The second G level of four bosons on a centre of charge 6, by projecting the repulsion

Four identical spinless bosons of unit mass and charge −1 move around a fixed charge Z = 6. In the continuum and in atomic units, H = Σᵢ(pᵢ²/2 − 6/rᵢ) + Σᵢ<ⱼ 1/rᵢⱼ. The sector G has L = 4 and even parity, with multiplets at E₁ ≤ E₂ ≤ …. Enclose E₂.

Bounds and ranges are rounded outwards (lower ends down, upper ends up), with levels without repulsion and the blocks' levels rounded down. The shares kept and each step's gap come from the printed numbers.

Without repulsion the orbitals lie at −18/n², and G begins with 1s³5g at −54.72; 1s³6g at −54.5; 1s³7g at −54.368. So E₂ ≥ −54.5. As Z → ∞ the second level becomes 1s³6g. The hydrogenic Slater integrals of 1s³6g, in units of Z, are F⁰ = 5/8 for 1s²; F⁰ = 0.02778, G⁴ = 1.071×10⁻⁷ for 1s6g.

For a projector P on pair functions, Cauchy–Schwarz gives 1/r₁₂ ≥ P(P r₁₂ P)⁻¹P (Bazley). With a single function this replaces ⟨1/r₁₂⟩ by 1/⟨r₁₂⟩. At Z = 6 the six pairs of 1s³6g G are:
pair | number | ⟨1/r₁₂⟩ | ⟨r₁₂⟩ | share kept
1s² S | 3 | F⁰ = 3.750 | 0.3646 | 73%
1s6g G | 3 | F⁰ + G⁴/9 = 0.1667 | 7.338 | 82%
Summed over pairs, that keeps 8.64 of a repulsion of 11.8.

Let P cover all pairs from 1s, 5g–6g, so that a boson outside this set feels no repulsion. Lower all omitted orbitals of each l to the first of them, written for instance ≥7g (Fox). This comparison Hamiltonian splits into blocks. The inner block, with all four in the set, has 63 states, starting at −45.943 and −45.706. The others have infinitely degenerate levels. Here are the lowest few, one for each symmetry of the core, which is named by its largest component:
1s³ S + ≥7g: −45.772 − 18/49 ≥ −46.140
1s² S + ≥2p, ≥4f: −33.258 − 18/4 − 18/16 ≥ −38.883
The first undercuts −45.706, so E₂ ≥ −46.140.

Next we add hydrogenic shells or compact orbitals r^(l+j) exp(−12r), j = 0, 1, …, whose one-boson levels are also replaced by lower bounds. Compact (1,1) means one s and one p in all. At each step E₂ lies above the lesser of the two block columns, and below full CI in the same orbitals, all verified in interval arithmetic. Gaps are relative to 10.830, the best CI energy's rise above −54.5, and times leave out the integrals and the other moves.
step | added | states | inner block's second level | lowest other block | CI | gap | seconds | other moves tried, and their gaps
1 | 1s, 5g–6g | 63 | −45.706 | S + ≥7g at −46.140 | −42.584 | 33% | 0.2 | –
2 | compact (1,1) | 112 | −44.416 | S + ≥7g at −44.849 | −42.879 | 18% | 0.07 | 7g–8g: 29%
3 | compact (2,2,1) | 448 | −43.888 | S + ≥7g at −44.322 | −43.211 | 10% | 0.2 | 7g–8g: 14%
4 | 7g–8g | 2132 | −44.077 | S + ≥9g at −44.177 | −43.499 | 6.3% | 0.5 | compact (3,3,2,1): 7.5%
5 | compact (3,3,2,1) | 6072 | −43.899 | S + ≥9g at −43.998 | −43.622 | 3.5% | 1.7 | 9g–10g: 5.5%
6 | compact (5,4,3,2) | 16008 | −43.831 | S + ≥9g at −43.930 | −43.667 | 2.4% | 3.1 | 9g–10g: 2.8%
7 | 9g–10g | 31327 | −43.833 | S + ≥11g at −43.856 | −43.670 | 1.7% | 5.4 | compact (7,6,5,4,3): 1.9%
8 | 11g | 42507 | −43.833 | S + ≥12g at −43.832 | −43.670 | 1.5% | 6.7 | –
Step 4 moves the limiting block's ≥7g to ≥9g, worth 18(1/49 − 1/81) = 0.145, and the bound, now set by S + ≥9g, gains 0.145. Step 7 moves the limiting block's ≥9g to ≥11g, worth 18(1/81 − 1/121) = 0.0735, and the bound, now set by S + ≥11g, gains 0.074. Thus −43.833 ≤ E₂ ≤ −43.670, from step 8.

These diagnostics are uncertified, and use unrounded values. The last CI state's repulsion of 9.92 comes mainly from the pair symmetries below. The fourth column is the share that the projection misses in each step's own CI state. The last is how far the second inner level, whichever state that then is, falls if this symmetry's repulsion is dropped.
symmetry | pairs | repulsion | missed at steps 1–8 | fall
S | 3.00 | 9.66 | 27%, 6.6%, 2.9%, 2.9%, 2.0%, 1.6%, 1.6%, 1.6% | 10.3
G | 3.00 | 0.250 | 13%, 13%, 13%, 0.29%, 0.29%, 0.29%, 0.062%, 0.062% | 0.374
In all 0.15 is missed, 99.7% of it in S pairs, against a last gap of 0.163. Traces aside, the CI state (in brackets, the inner block's) has 2.997 (2.997) s, 0.003 (0.002) p and 1.000 (1.000) g bosons, and in unscreened orbitals it includes 40% (39%) 1s³8g, 38% (38%) 1s³7g, 13% (13%) 1s³5g and 3.8% (3.8%) 1s³9g.

The G continuum starts at the lowest S level of three bosons, which a separate calculation puts in [−43.56, −43.55]. So E₂ is bound by 0.11 to 0.29. Step 8's other eigenvalues put E₁ in [−43.888, −43.725]. With the inner block's next level in place of its second, the best step gives only E₃ ≥ −43.832, which proves no gap above E₂.

Beyond first order, Δ = E₂ + (109/72)Z² − 1.95833Z lies in [−1.083, −0.919]. Projection and CI at other charges give:
Z = 4 (1s, 5g–11g + 14 compact): E₂ in [−17.441, −17.303], Δ in [−1.053, −0.914]
Z = 10 (1s, 5g–8g + 25 compact): E₂ in [−132.943, −132.731], Δ in [−1.138, −0.925]